A Delsarte–Yudin test of orthogonal simplices with 3, 5 and 5 vertices as a ground state of exp(−2r)/r on S⁹

N = 13 classical particles lie on the unit sphere in ℝ¹⁰, and r is the chord between two. The energy E sums exp(−2r)/r over all 78 pairs, and E₀ is its minimum. The candidate is the vertices of regular simplices of 3, 5 and 5 points, centred at 0 in mutually orthogonal subspaces.

Bounds are rounded outwards (lower ones down, upper ones up). Unlike other decimals, differences from a bound (also as percentages) use its printed value, and shares of the slack are rounded so that they add up.

The simplices contain 3 pairs with inner product −1/2 and 20 pairs with inner product −1/4, and the other 55 pairs are orthogonal.

Write exp(−2r)/r as f(t), with t = x·y = 1 − r²/2. The zonal polynomials of S⁹ are P₁ = t, P₂ = (10t² − 1)/9, P₃ = (4t³ − t)/3, P₄ = (56t⁴ − 24t² + 1)/33, P₅ = (224t⁵ − 140t³ + 15t)/99, … Decimals are calculated from unrounded values, and then rounded.
t | partners n (mean) | f | P₂ | P₃ | P₄ | P₅
−1/2 | 6/13 | 0.0180717 | 1/6 | 0 | −1/22 | 1/33
−1/4 | 40/13 | 0.0267713 | −1/24 | 1/16 | −3/352 | −19/1056
0 | 110/13 | 0.0417941 | −1/9 | 0 | 1/33 | 0
So E/N = ½ Σ n f = 0.222178. The candidate's structure factors S_k = 1 + Σ n P_k are S₁ = 0, S₂ = 1/117, S₃ = 31/26, S₄ = 2075/1716, S₅ = 1645/1716, so it's a 1-design. Any configuration's S_k are sums of squares, and for h = Σ c_k P_k,
2E/N = 13c₀ − h(1) + Σ n (f − h) + Σ_(k≥1) c_k S_k.
A bound needs h ≤ f and c₁, c₂, … ≥ 0.

Interpolating f at its own −1/2, −1/2, −1/4, −1/4, 0, 0 gives Newton coefficients 0.0180717, 0.0268913, 0.031629, 0.0298573, 0.0322156, 0.0328537, and h = 0.0539601 + 0.109155 P₁ + 0.122592 P₂ + 0.094056 P₃ + 0.0480245 P₄ + 0.0145202 P₅. It proves E₀/N ≥ 0.12958, and misses the candidate by (c₂S₂ + c₃S₃ + c₄S₄ + c₅S₅)/2 ≈ 0.0926.

In an ideal 2-design, the 12 partners would have Σt = −1, Σt² = 3/10. Radau quadrature puts them at −1 and the root of 110t + 7, that is at −1, −0.0636, with weights 0.25, 11.75. Let h touch f nearby. The divided differences of f at −1, −1/15, −1/15 are
order 0: 0.00915782, 0.0368821, 0.0368821
order 1: 0.0297046, 0.0677913
order 2: 0.0408073
Newton's products expand as
t + 1 = 1 + P₁
(t + 1)(t + 1/15) = 1/6 + (16/15) P₁ + (9/10) P₂
So h = 0.0456636 + 0.0732323 P₁ + 0.0367265 P₂. The slack f − h = (t + 1)(t + 1/15)² f⁽³⁾(ξ)/6 is nonnegative, like every derivative of f. Hence E₀/N ≥ (13c₀ − h(1))/2 ≈ (13 × 0.0456636 − 0.155622)/2, and
0.21900 ≤ E₀/N ≤ 0.22218.

These bounds differ by 0.00318, which is 2.7% of the 0.118 saved over random positions. Of the slack, 21.1% comes from t = −1/2, 45.8% from t = −1/4, 28.1% from t = 0 and 5.0% from S₂. The candidate is not a ground state: numerical descent reaches a verified E/N ≤ 0.22193, which is below the candidate's E/N by 0.00025, or 7.9% of the gap. So 0.21900 ≤ E₀/N ≤ 0.22193.

Lower degrees give 0.2146 (degree 1, contacts at −0.083).